A spin glass with local fields on the honeycomb lattice, repeating every 32 sites

The infinite honeycomb lattice consists of the integer points (x, y) with x − y not divisible by 3, with metric R² = x² + xy + y². Spins σ = ±1 have H = −Σ J σσ′ − Σ η σ, with bonds on the pairs at R² = 1. The couplings have periods (4,4) and (−4,8). A cell's sites are a (1,0), b (0,1), c (2,1), d (0,2), e (1,2), f (3,2), g (−1,3), h (1,3), i (2,3), j (4,3), k (−1,4), l (0,4), m (2,4), n (3,4), o (−2,5), p (0,5), q (1,5), r (3,5), s (−2,6), t (−1,6), u (1,6), v (2,6), w (−3,7), x (−1,7), y (0,7), z (2,7), A (−2,8), B (0,8), C (1,8), D (−1,9), F (1,9), G (0,10). Two letters name a bond, which may cross into the next cell. Unless listed, J = 1 and η = 0.

Sample 1: J = −1 on fi, mq, oF, st; η = −1 on y; η = 1 on e; η = −2 on d, w; η = 2 on p, x.
Sample 2: J = −1 on jG, mq, yB, FG; η = 1 on i, v, C; η = −2 on o, z, D; η = 2 on j, t, x.
Sample 3: J = −1 on ab, br, im, mn; η = −1 on g, v, F; η = 1 on j, s, z; η = −2 on i, k, n; η = 2 on a, b, e.
Sample 4: J = −1 on ce, de, dg, fG, hl, kl, ko, mn, oF, qu, rv, xy, yB, BC; η = −1 on a, c, f, l; η = 1 on n, o; η = −2 on g, y, G; η = 2 on p, t, B.

Bound each sample's ground-state energy per cell, E₀, over all configurations of the infinite lattice.

Per cell, E = −S + 2W, where S is the sum of the strengths |J| and |η|, and W is that sum over the broken (positive) terms. A loop with a negative product of J, or a path [a…b] with a negative product of J and its two end fields, must break one of these terms. If such loops and paths are weighted so that those through each term add to at most its strength, their total weight is at most W. Those tried here repeat no letter, paths have at most 6 terms, and loops must close in the infinite lattice.

Sample 1 has S = 58. Its shortest candidates have 3 terms ([de], [xy]), and the best weights give W ≥ 2. Breaking de, xy in every cell would pay for these, but gives [pquy] no break. Allowing up to 5, 6 terms (5, 22 candidates) gives 3, 7.
The certificate puts weight 1 on [de], [xy], [waAx], cehifD, jwsoFG, mnrvuq, [dgklp]. So E₀ ≥ −58 + 2·7 = −44.
Setting σ = +1 only on p, q, t, x breaks fi, lp, oF, qu, xy, xA, e (a single letter is a field), so W = 7 and E₀ = −44. The shortest loops and paths proved 29% of W. A ground state can break terms with spare strength only at zero density, and here these are ab, bd, br, cA, fG, gz, hl, im, jn, ko, pq, pt, st, tx, uy, vz, yB, zC, BC, BD, CF, p, w.

Sample 2 has S = 63. Its shortest candidates have 3 terms ([vz], [zC]), and the best weights give W ≥ 2. Breaking vz, zC in every cell would pay for these, but gives [ifD] no break. Allowing up to 4, 5, 6 terms (6, 12, 35 candidates) gives 4, 6, 8.
The certificate puts weight 1 on [vz], [ifD], [ost], [xAcD], [xyBC], mnrvuq, [jGFCz], [oklpt]. So E₀ ≥ −63 + 2·8 = −47.
Setting σ = −1 only on f, B, D, G breaks cD, fi, mq, BC, o, z, so W = 8 and E₀ = −47. The shortest loops and paths proved 25% of W. Strength is spare on ab, aw, aA, bd, br, ce, de, dg, eh, fG, gk, gz, hi, hl, im, jn, jw, oF, pq, sw, tx, uy, BD, j.

Sample 3 has S = 66. Its shortest candidates have 3 terms ([ab], [gz], [jn], [vz]), and the best weights give W ≥ 3. Breaking ab, jn, z in every cell would pay for these, but gives [bdg] no break. Allowing up to 4, 5, 6 terms (12, 29, 55 candidates) gives 6, 7, 9.
The certificate puts weight 1 on [ab], [jn], [vz], [bdg], [ehi], [kos], mnrvuq, [awjGF], [ecDfi]. So E₀ ≥ −66 + 2·9 = −48.
Setting σ = +1 only on b, d, e, m breaks ce, dg, eh, mq, a, j, s, z, so W = 9 and E₀ = −48. The shortest loops and paths proved 33% of W.

Sample 4 has S = 66. Its shortest candidates have 3 terms ([fG], [lp]), and the best weights give W ≥ 2. Breaking fG, lp in every cell would pay for these, but gives [cDB] no break. Allowing up to 4, 5, 6 terms (8, 24, 52 candidates) gives 4, 5, 7.
The certificate puts weight 1 on [fG], [lp], [njG], [abdg], [cAxy], cehifD, mnrvuq. So E₀ ≥ −66 + 2·7 = −52.
Setting σ = −1 only on e, f, g, h, i, k, m, u, v, y, z, C, F, G breaks fD, fG, jG, mq, a, c, l, so W = 7 and E₀ = −52. The shortest loops and paths proved 29% of W.

All this took 0.2 s, with the cell's loops and paths already listed.